Hydrogen in a hard sphere with an electric field and a magnetic field

In atomic units and without spin, H = ½(p + A)² − 1/r + 2z, with A = 2(−y, x, 0), in the continuum ball r < 2, with ψ = 0 at its wall. Enclose E, the lowest level with L_z = −2. Levels are counted within that sector.

Bounds are rounded outwards (lower ones and floors down, upper ones up). Gaps come from the printed numbers.

Split off U = 2z + 2(x² + y²), which is at least −4 in the ball. The rest, including 2L_z, separates, and local energies bound its first levels:
level | orbital | at least | with U = −4
1 | 3d | −0.673 | −4.673
2 | 4f | 1.342 | −2.658
3 | 5g | 3.646 | −0.354
4 | 4d | 5.314 | 1.314
5 | 6h | 6.245 | 2.245
6 | 5f | 8.631 | 4.631

Try f = r²(2 − r)Y(2, −2), where Y(ℓ, m) are normalized spherical harmonics with Condon–Shortley signs.
  zY(2, −2) = r[(√7/7)Y(3, −2)], and ⟨r⟩ = 7/5.
  (x² + y²)Y(2, −2) = r²[(6/7)Y(2, −2) − (2√3/21)Y(4, −2)], and ⟨r²⟩ = 112/55.
With ⟨½p²⟩ = 9/2 and ⟨1/r⟩ = 3/4, E ≤ 4.5 − 0.75 − 4 + 192/55 ≤ 3.241, and the variance is 16.91. Temple's bound E ≥ ⟨H⟩ − variance/(ρ − ⟨H⟩) needs a floor ρ under level 2 but above ⟨H⟩, and −2.658 is too low.

To raise it, replace U by sU − 4(1 − s), so that every level rises with s. A floor ρ for one level then stays valid at larger s. There, each negative root of (H − ρ)v = μ(H − ρ)²v in a basis gives a floor ρ + 1/μ for one of the levels below (Lehmann). With 105 polynomials, and each s chosen beforehand from their Ritz values:
s | floor used | new floors, from level 1 | seconds, given the matrices
0.35 | 4.631 for level 6 | −2.354, −0.411, 1.882, 3.594, 4.496 | 0.005
0.45 | 4.496 for level 5 | −1.733, 0.214, 2.509, 4.239 | 0.005
0.7 | 4.239 for level 4 | −0.263, 1.749, 4.059 | 0.004
1 | 4.059 for level 3 | 1.351, 3.530 | 0.004
With ρ = 3.530 as the floor for level 2, the single function f gives E ≥ 3.2409 − 16.91/0.2891 ≥ −56. Three orthogonal functions, each normalized, do better:
function | row of H | row of H² | coefficient
r²(2 − r)Y(2, −2) | 3.241, 3.073, 1.079 | 27.41, 68.78, 9.50 | 15
r²(2 − r)(r − 7/5)Y(2, −2) | 3.073, 10.225, 0.390 | 68.78, 238.91, 12.78 | −4
r³(2 − r)Y(3, −2) | 1.079, 0.390, 5.264 | 9.50, 12.78, 62.58 | −1
That mixture has ⟨H⟩ ≈ 500.079/242 ≈ 2.066, ⟨H²⟩ ≈ 1616.03/242 ≈ 6.68 and variance 2.41, so 0.4 ≤ E ≤ 2.1.

Lehmann's lower bound is Temple's for the best mixture. Here it and Ritz's upper bound use polynomials in r, x, y and z that vanish at the wall, and Δ ≈ 2.18 is the distance to level 2.
degree | functions | Lehmann from 3.530 | Ritz | gap/Δ | seconds, given the matrices
3 | 1 | −56 | 4 | 28 | 0.003
4 | 3 | 0.4 | 1.9 | 0.69 | 0.003
5 | 6 | 1.22 | 1.52 | 0.14 | 0.003
6 | 10 | 1.306 | 1.393 | 0.040 | 0.004
7 | 15 | 1.3495 | 1.3594 | 0.0045 | 0.004
9 | 28 | 1.35146 | 1.35173 | 1.2e-4 | 0.004
11 | 45 | 1.351558 | 1.351582 | 1.1e-5 | 0.005
13 | 66 | 1.35157967 | 1.35157994 | 1.2e-7 | 0.006
The first floor, −2.658, is below E itself.

The best function has ⟨z⟩ ≈ −0.545 (f has 0) and ⟨x² + y²⟩ ≈ 1.11 (f has 1.75), and its largest weights are 0.7040 on Y(2, −2), 0.2212 on Y(3, −2), 0.0625 on Y(4, −2), 0.0106 on Y(5, −2) and 0.0015 on Y(6, −2) (uncertified).

Scaling the applied fields:
factor | steps in s | level 2's floor before | after | lower | upper
0.1 | 1 | 4.542 | 4.965 | 2.95189 | 2.95190
0.3 | 1 | 2.942 | 4.354 | 2.34358 | 2.34359
0.7 | 2 | −0.258 | 3.472 | 1.61641 | 1.61642
1 | 4 | −2.658 | 3.530 | 1.35157 | 1.35158
1.3 | 6 | −5.058 | 3.605 | 1.18685 | 1.18686